Temple and Schur bounds for Fe₃Cu₂ as an open chain of 5

Sites 1, 2, 3 are Fe³⁺ (s = 5/2); sites 4, 5 are Cu²⁺ (s = 1/2). H = Σ J Sᵢ·Sⱼ over 4 bonds (model values, cm⁻¹):
J = 60 on 1–2, 2–3
J = 40 on 4–5
J = 20 on 3–4
Bound E(S), the lowest energy of total spin S, and find the ground state's spin.

Bounds are rounded outwards (lower ones down, upper ones up), and the squared elements w and the terms of Schur's sum are rounded up. Errors and differences come from the printed numbers.

With S(…) summing spins, H is H₀ = 60 S(1,3)·S₂ + 40 S₄·S₅ plus V = 20 S₃·S₄. If S(1,3), S(1,2,3) and S(4,5) have spins a, b and c, H₀ has Kambe's levels ε = −30 a(a+1) + 30 b(b+1) + 20 c(c+1) − 292.5. Also 20 S₃·S₄ ≥ −20×(1/2)×(5/2 + 1) = −35.

By Weyl, a sector's nth level is at least its nth ε − 35; ρ is this bound for n = 2. Its first Kambe state has ⟨H⟩ = η ≥ E, where each bond of V adds J × projection factors × the dot product of the groups it joins. V's squared elements w to other states follow from 6j symbols, and only nonzero ones are listed. Temple gives E ≥ η − Σw/(ρ − η) if η < ρ. The Schur complement gives E ≥ L if L < ρ and Σ w/(ε − 35 − L) ≤ η − L.

S = 5/2, 21 multiplets: (a, b, c) = (5, 5/2, 0) at ε = −930, (5, 5/2, 1) at −890, (4, 3/2, 1) at −740, (5, 7/2, 1) at −680, …
  η = −930 + 0 = −930, and ρ = −925.
  To (5, 5/2, 1) at −890: w = 20²×45/28 < 642.9
  To (4, 3/2, 1) at −740: w = 20²×55/216 < 101.9
  To (5, 7/2, 1) at −680: w = 20²×15/56 < 107.2
  To (4, 5/2, 1) at −590: w = 20²×55/1008 < 21.83
  To (4, 7/2, 1) at −380: w = 20²×5/1512 < 1.323
  Temple: E ≥ −930 − 875.153/5 ≥ −1105.1, worse than Weyl's −965.
  Schur: L = −953.6 works, as 642.9/28.6 + 101.9/178.6 + 107.2/238.6 + 21.83/328.6 + 1.323/538.6 ≤ 22.48 + 0.58 + 0.45 + 0.07 + 0.01 = 23.59 ≤ 23.6.

S = 3/2, 16 multiplets: (a, b, c) = (5, 5/2, 1) at ε = −890, (4, 3/2, 0) at −780, (4, 3/2, 1) at −740, (3, 1/2, 1) at −590, …
  η = −890 + 20×(6/7)×(1/2)×(−7/2) = −920, and ρ = −815.
  To (4, 3/2, 0) at −780: w = 20²×55/144 < 152.8
  To (4, 3/2, 1) at −740: w = 20²×11/48 < 91.67
  To (4, 5/2, 1) at −590: w = 20²×11/144 < 30.56
  Temple: E ≥ −920 − 275.03/105 ≥ −922.7.
  Schur: L = −922.2 works, as 152.8/107.2 + 91.67/147.2 + 30.56/297.2 ≤ 1.43 + 0.63 + 0.11 = 2.17 ≤ 2.2.

S = 7/2, 20 multiplets: (a, b, c) = (5, 5/2, 1) at ε = −890, (5, 7/2, 0) at −720, (5, 7/2, 1) at −680, (4, 5/2, 1) at −590, …
  η = −890 + 20×(6/7)×(1/2)×(5/2) = −6080/7, between −868.58 and −868.57, and ρ = −755.
  To (5, 7/2, 0) at −720: w = 20²×45/224 < 80.36
  To (5, 7/2, 1) at −680: w = 20²×405/1568 < 103.4
  To (4, 5/2, 1) at −590: w = 20²×275/7056 < 15.59
  To (4, 7/2, 0) at −420: w = 20²×5/2016 < 0.9921
  To (4, 7/2, 1) at −380: w = 20²×5/1568 < 1.276
  Temple: E ≥ −868.58 − 201.6181/113.57 ≥ −870.4.
  Schur: L = −870.1 works, as 80.36/115.1 + 103.4/155.1 + 15.59/245.1 + 0.9921/415.1 + 1.276/455.1 ≤ 0.7 + 0.67 + 0.07 + 0.01 + 0.01 = 1.46 ≤ 1.52.

Diagonalization certifies −945.2458 ≤ E(5/2) ≤ −945.2457. Errors from that upper end, relative to η − E ≈ −930 + 945.2457 = 15.2457, with Schur and Ritz keeping the lowest Kambe states exactly:
  Weyl: ≥ −965 (130%)
  Temple: ≥ −1105.1 (1049%)
  1 state: ≥ −953.6 (55%), ≤ −930 (100%)
  2 states: ≥ −945.57 (2.1%), ≤ −944.1 (7.5%)
  3 states: ≥ −945.2508 (0.033%), ≤ −945.08 (1.1%)
  5 states: ≥ −945.2515 (0.038%), ≤ −945.189 (0.37%)
  9 states: ≥ −945.2458 (<0.01%), ≤ −945.2457 (<0.01%)
Schur's bound holds at every size, but need not rise with it.
Second-order perturbation theory, −930 − 642.9/40 − 101.9/190 − 107.2/250 − 21.83/340 − 1.323/550 ≈ −947.1, is too low by 12% of η − E.

For other spins Weyl gives E(1/2) ≥ −775 from (4, 3/2, 1), E(9/2) ≥ −715 from (5, 7/2, 1), E(11/2) ≥ −445 from (5, 9/2, 1), and no less for the rest. So S = 5/2 is lowest, by between −922.2 + 945.2457 = 23.0457 and −920 + 945.2458 = 25.2458 cm⁻¹.